Interstitial ordering on the simple cubic lattice, with V₁, V₂, V₃ and Y

The infinite simple cubic lattice consists of the integer points (x, y, z), with metric R² = x² + y² + z². Each site has an occupation n = 0 or 1, and H = Σ V nᵢnⱼ + Σ Y nᵢnⱼnₖnₗ, counting each pair once, with couplings labelled by symmetry class. The particles model guest atoms in the large cages of a perovskite framework, ignoring any lower symmetry of the host. Y acts on every image of the square (0,0,0), (1,0,0), (0,1,0), (1,1,0) (3 per site).

class | R² | example | pairs per site
1 | 1 | (0,0,0) to (1,0,0) | 3
2 | 2 | (0,0,0) to (1,1,0) | 6
3 | 3 | (0,0,0) to (1,1,1) | 4

Bound the least energy per site E₀ at each filling θ from 0 to 1, for (V₁, V₂, V₃, Y) = (8, 5, 5, 4) and (3, 2, 1, 1).

With spatial averages θ = ⟨n⟩, P = ⟨nᵢnⱼ⟩ and U = ⟨nᵢnⱼnₖnₗ⟩, the energy per site is E = 3V₁P₁ + 6V₂P₂ + 4V₃P₃ + 3YU. An inequality that holds in every state of a small cluster can be averaged over all the cluster's symmetry images. That makes it a linear constraint on these moments in any configuration, periodic or not. Below, a, b, c, … are the values on a cluster's sites, in order, and brackets give the classes of their pairs. Coexisting domains of two structures attain the chord between their points (θ, E). Kanamori's method proves a chord to be E₀ by writing E minus the chord as a sum of nonnegative terms.

For (8, 5, 5, 4), E = 24P₁ + 30P₂ + 20P₃ + 12U. A search of periodic cells suggests these structures, with moments (θ, P₁, P₂, P₃, U):
I: the empty lattice; (0, 0, 0, 0, 0); E = 0
II: particles only at (0,0,0), with periods (2,0,0), (0,2,0), (0,0,2) (8-site cell); (1/8, 0, 0, 0, 0); E = 0
III: particles only at (0,0,0), with periods (1,0,0), (0,2,0), (0,0,2) (4-site cell); (1/4, 1/12, 0, 0, 0); E = 2
IV: particles only at (0,0,0), (0,1,0), (0,0,1), with periods (2,0,0), (0,2,0), (0,0,2) (8-site cell); (3/8, 1/6, 1/12, 0, 0); E = 13/2
V: particles only at (0,0,0), (1,0,0), (0,1,0), (0,0,1), with periods (2,0,0), (0,2,0), (0,0,2) (8-site cell); (1/2, 1/4, 1/4, 0, 0); E = 27/2
VI: vacancies only at (0,0,0), (1,1,0), (1,0,1), with periods (2,0,0), (0,2,0), (0,0,2) (8-site cell); (5/8, 1/4, 1/2, 1/4, 0); E = 26
VII: vacancies only where 2x + 2y + z ≡ 0 mod 4 (4-site cell); (3/4, 1/2, 7/12, 1/2, 1/6); E = 83/2
VIII: vacancies only at (0,0,0), with periods (2,0,0), (0,2,0), (0,0,2) (8-site cell); (7/8, 3/4, 3/4, 3/4, 1/2); E = 123/2
IX: the full lattice; (1, 1, 1, 1, 1); E = 86

Chord I–II is exact, as E = 24P₁ + 30P₂ + 20P₃ + 12U ≥ 0.
On the cube a (0,0,0), b (1,0,0), c (0,1,0), d (1,1,0), e (0,0,1), f (1,0,1), g (0,1,1), k (1,1,1) [ab, ac, ae, bd, bf, cd, cg, dk, ef, eg, fk, gk in class 1; ad, af, ag, bc, be, bk, ce, ck, df, dg, ek, fg in 2; ak, bg, cf, de in 3], the integer N = a+b+c+d+e+f+g+k has ⟨N⟩ = 8θ and ⟨N²⟩ = 8θ + 24P₁ + 24P₂ + 8P₃, so (N−1)(N−2) ≥ 0 gives L₁ = 1 − 8θ + 12P₁ + 12P₂ + 4P₃ ≥ 0.
Chord II–III is exact, as E − (16θ − 2) = 2L₁ + 6P₂ + 12P₃ + 12U ≥ 0.
On the regular tetrahedron a (0,0,0), b (1,1,0), c (1,0,1), d (0,1,1) [all pairs in class 2], N = a+b+c+d has ⟨N⟩ = 4θ and ⟨N²⟩ = 4θ + 12P₂, so (N−1)(N−2) ≥ 0 gives L₂ = 1 − 4θ + 6P₂ ≥ 0.
On the sites of L₁, N = a+b+c+d+e+f+g+k has ⟨N⟩ = 8θ and ⟨N²⟩ = 8θ + 24P₁ + 24P₂ + 8P₃, so (N−2)(N−3) ≥ 0 gives L₃ = 3 − 16θ + 12P₁ + 12P₂ + 4P₃ ≥ 0.
Chord III–IV is exact, as E − (36θ − 7) = L₂ + 2L₃ + 12P₃ + 12U ≥ 0.
On the octahedron a (0,0,0), b (0,1,0), c (1,1,0), d (0,0,1), e (1,0,1), f (1,1,1) [ab, ad, bc, cf, de, ef in 1; ac, ae, bd, bf, ce, df in 2; af, be, cd in 3], N = a+b+c+d+e+f has ⟨N⟩ = 6θ and ⟨N²⟩ = 6θ + 12P₁ + 12P₂ + 6P₃, so (N−2)(N−3) ≥ 0 gives L₄ = 1 − 4θ + 2P₁ + 2P₂ + P₃ ≥ 0.
On the cube a (0,0,0), b (1,0,0), c (0,1,0), d (1,1,0), e (0,0,1), f (1,0,1), g (0,1,1), k (1,1,1), add these lines, whose means follow the arrows:
  −2(ab + ac + ae + bd + bf + cd + cg + dk + ef + eg + fk + gk) → −24P₁
  ad + af + ag + bc + be + bk + ce + ck + df + dg + ek + fg → 12P₂
  ak + bg + cf + de → 4P₃
  3(abcd + abef + aceg + bdfk + cdgk + efgk) → 18U
Over 2⁸ states the least sum is −3, so L₅ = 3 − 24P₁ + 12P₂ + 4P₃ + 18U ≥ 0.
Chord IV–V is exact, as E − (56θ − 29/2) = 14L₄ + (1/6)L₅ + (16/3)P₃ + 9U ≥ 0.
On (0,0,0), (1,1,1) [in class 3], L₆ = ⟨(1−a)(1−b)⟩ = 1 − 2θ + P₃ ≥ 0.
On the sites of L₄, N = a+b+c+d+e+f has ⟨N⟩ = 6θ and ⟨N²⟩ = 6θ + 12P₁ + 12P₂ + 6P₃, so (N−3)(N−4) ≥ 0 gives L₇ = 2 − 6θ + 2P₁ + 2P₂ + P₃ ≥ 0.
On the sites of L₅, add:
  −6(a + b + c + d + e + f + g + k) → −48θ
  ad + af + ag + bc + be + bk + ce + ck + df + dg + ek + fg → 12P₂
  3(ak + bg + cf + de) → 12P₃
  2(abcd + abef + aceg + bdfk + cdgk + efgk) → 12U
Over 2⁸ states the least sum is −21, so L₈ = 7 − 16θ + 4P₂ + 4P₃ + 4U ≥ 0.
Chord V–VI is exact, as E − (100θ − 73/2) = 2L₆ + 12L₇ + (3/2)L₈ + 6U ≥ 0.
On the square a (0,0,0), b (1,0,0), c (0,1,0), d (1,1,0) [ab, ac, bd, cd in 1; ad, bc in 2; abcd in U], L₉ = ⟨a(1−b)(1−c)(1−d) + (1−a)(1−c)(1−d) + (1−a)(1−b)(1−d) + (1−a)(1−b)(1−c)⟩ = 3 − 8θ + 4P₁ + 2P₂ − U ≥ 0.
Chord VI–VII is exact, as E − (124θ − 103/2) = 2L₆ + (9/2)L₈ + 6L₉ ≥ 0.
On the square a (0,0,0), b (1,0,0), c (0,1,0), d (1,1,0), add:
  2(a + b + c + d) → 8θ
  −(ab + ac + bd + cd) → −4P₁
  −4(ad + bc) → −8P₂
  4abcd → 4U
Over 2⁴ states the least sum is 0, so L₁₀ = 2θ − P₁ − 2P₂ + U ≥ 0.
On the sites of L₅, add:
  −(ab + ac + ae + bd + bf + cd + cg + dk + ef + eg + fk + gk) → −12P₁
  ak + bg + cf + de → 4P₃
  abcd + abef + aceg + bdfk + cdgk + efgk → 6U
Over 2⁸ states the least sum is −3, so L₁₁ = 3 − 12P₁ + 4P₃ + 6U ≥ 0.
Chord VII–VIII is exact, as E − (160θ − 157/2) = 2L₆ + 21L₉ + 6L₁₀ + (9/2)L₁₁ ≥ 0.
On (0,0,0), (1,1,0) [in class 2], L₁₂ = ⟨(1−a)(1−b)⟩ = 1 − 2θ + P₂ ≥ 0.
Chord VIII–IX is exact, as E − (196θ − 110) = 20L₆ + 12L₉ + 24L₁₀ + 54L₁₂ ≥ 0.

So at chemical potential μ the ground state has θ = 1/8 for 0 < μ < 16, θ = 1/4 for 16 < μ < 36, θ = 3/8 for 36 < μ < 56, θ = 1/2 for 56 < μ < 100, θ = 5/8 for 100 < μ < 124, θ = 3/4 for 124 < μ < 160 and θ = 7/8 for 160 < μ < 196. A linear program at fixed θ also bounds E₀, starting from the range that the one-site moment leaves each term alone (Fréchet's inequalities). The table gives its bound at the θ of II, III, IV, V, VI, VII and VIII as larger clusters are admitted, and the worst gap there, relative to the 23/4 by which V beats a random arrangement with the same θ, which has E = 77/4.

θ | 1/8 | 1/4 | 3/8 | 1/2 | 5/8 | 3/4 | 7/8 | gap
each term alone (Fréchet) | 0 | 0 | 0 | 0 | 37/2 | 37 | 123/2 | 235%
plus L on ≤ 4 sites | 0 | 0 | 5/2 | 9 | 43/2 | 37 | 123/2 | 78%
plus L on ≤ 6 sites | 0 | 0 | 13/2 | 13 | 49/2 | 37 | 123/2 | 78%
plus L on ≤ 8 sites | 0 | 2 | 13/2 | 27/2 | 26 | 83/2 | 123/2 | 0

For (3, 2, 1, 1), E = 9P₁ + 12P₂ + 4P₃ + 3U. The candidates are:
I: θ = 0, E = 0
II: θ = 1/8, E = 0
III: θ = 1/4, E = 3/4
IV: θ = 3/8, E = 5/2
V: θ = 1/2, E = 21/4
X: vacancies only at (0,0,0), (1,1,0), (0,0,1), with periods (2,0,0), (0,2,0), (0,0,2) (8-site cell); (5/8, 1/3, 1/3, 1/2, 0); E = 9
XI: vacancies only at (0,0,0), with periods (1,1,1), (1,−1,1), (−1,1,1) (4-site cell); (3/4, 1/2, 1/2, 3/4, 0); E = 27/2
VIII: θ = 7/8, E = 81/4
IX: θ = 1, E = 28

Chord I–II is exact, as E = 9P₁ + 12P₂ + 4P₃ + 3U ≥ 0.
Chord II–III is exact, as E − (6θ − 3/4) = (3/4)L₁ + 3P₂ + P₃ + 3U ≥ 0.
Chord III–IV is exact, as E − (14θ − 11/4) = (1/2)L₂ + (3/4)L₃ + P₃ + 3U ≥ 0.
On the sites of L₁, N = a+b+c+d+e+f+g+k has ⟨N⟩ = 8θ and ⟨N²⟩ = 8θ + 24P₁ + 24P₂ + 8P₃, so (N−3)(N−4) ≥ 0 gives L₁₃ = 3 − 12θ + 6P₁ + 6P₂ + 2P₃ ≥ 0.
Chord IV–V is exact, as E − (22θ − 23/4) = (1/12)L₅ + (11/6)L₁₃ + (3/2)U ≥ 0.
On the sites of L₁, N = a+b+c+d+e+f+g+k has ⟨N⟩ = 8θ and ⟨N²⟩ = 8θ + 24P₁ + 24P₂ + 8P₃, so (N−4)(N−5) ≥ 0 gives L₁₄ = 5 − 16θ + 6P₁ + 6P₂ + 2P₃ ≥ 0.
On the sites of L₅, add:
  −3(a + b + c + d + e + f + g + k) → −24θ
  ad + af + ag + bc + be + bk + ce + ck + df + dg + ek + fg → 12P₂
  ak + bg + cf + de → 4P₃
  abcd + abef + aceg + bdfk + cdgk + efgk → 6U
Over 2⁸ states the least sum is −9, so L₁₅ = 9 − 24θ + 12P₂ + 4P₃ + 6U ≥ 0.
Chord V–X is exact, as E − (30θ − 39/4) = (3/2)L₁₄ + (1/4)L₁₅ + (3/2)U ≥ 0.
On the sites of L₁, N = a+b+c+d+e+f+g+k has ⟨N⟩ = 8θ and ⟨N²⟩ = 8θ + 24P₁ + 24P₂ + 8P₃, so (N−5)(N−6) ≥ 0 gives L₁₆ = 15 − 40θ + 12P₁ + 12P₂ + 4P₃ ≥ 0.
Chord X–XI is exact, as E − (36θ − 27/2) = (1/4)L₁₅ + (3/4)L₁₆ + (3/2)U ≥ 0.
Chord XI–VIII is exact, as E − (54θ − 27) = 6L₉ + 3L₁₀ + L₁₁ + 6L₁₂ ≥ 0.
Chord VIII–IX is exact, as E − (62θ − 34) = 4L₆ + 4L₉ + 7L₁₀ + 18L₁₂ ≥ 0.
So θ = 1/8 for 0 < μ < 6, θ = 1/4 for 6 < μ < 14, θ = 3/8 for 14 < μ < 22, θ = 1/2 for 22 < μ < 30, θ = 5/8 for 30 < μ < 36, θ = 3/4 for 36 < μ < 54 and θ = 7/8 for 54 < μ < 62.

The searches whose results were kept took 1 s.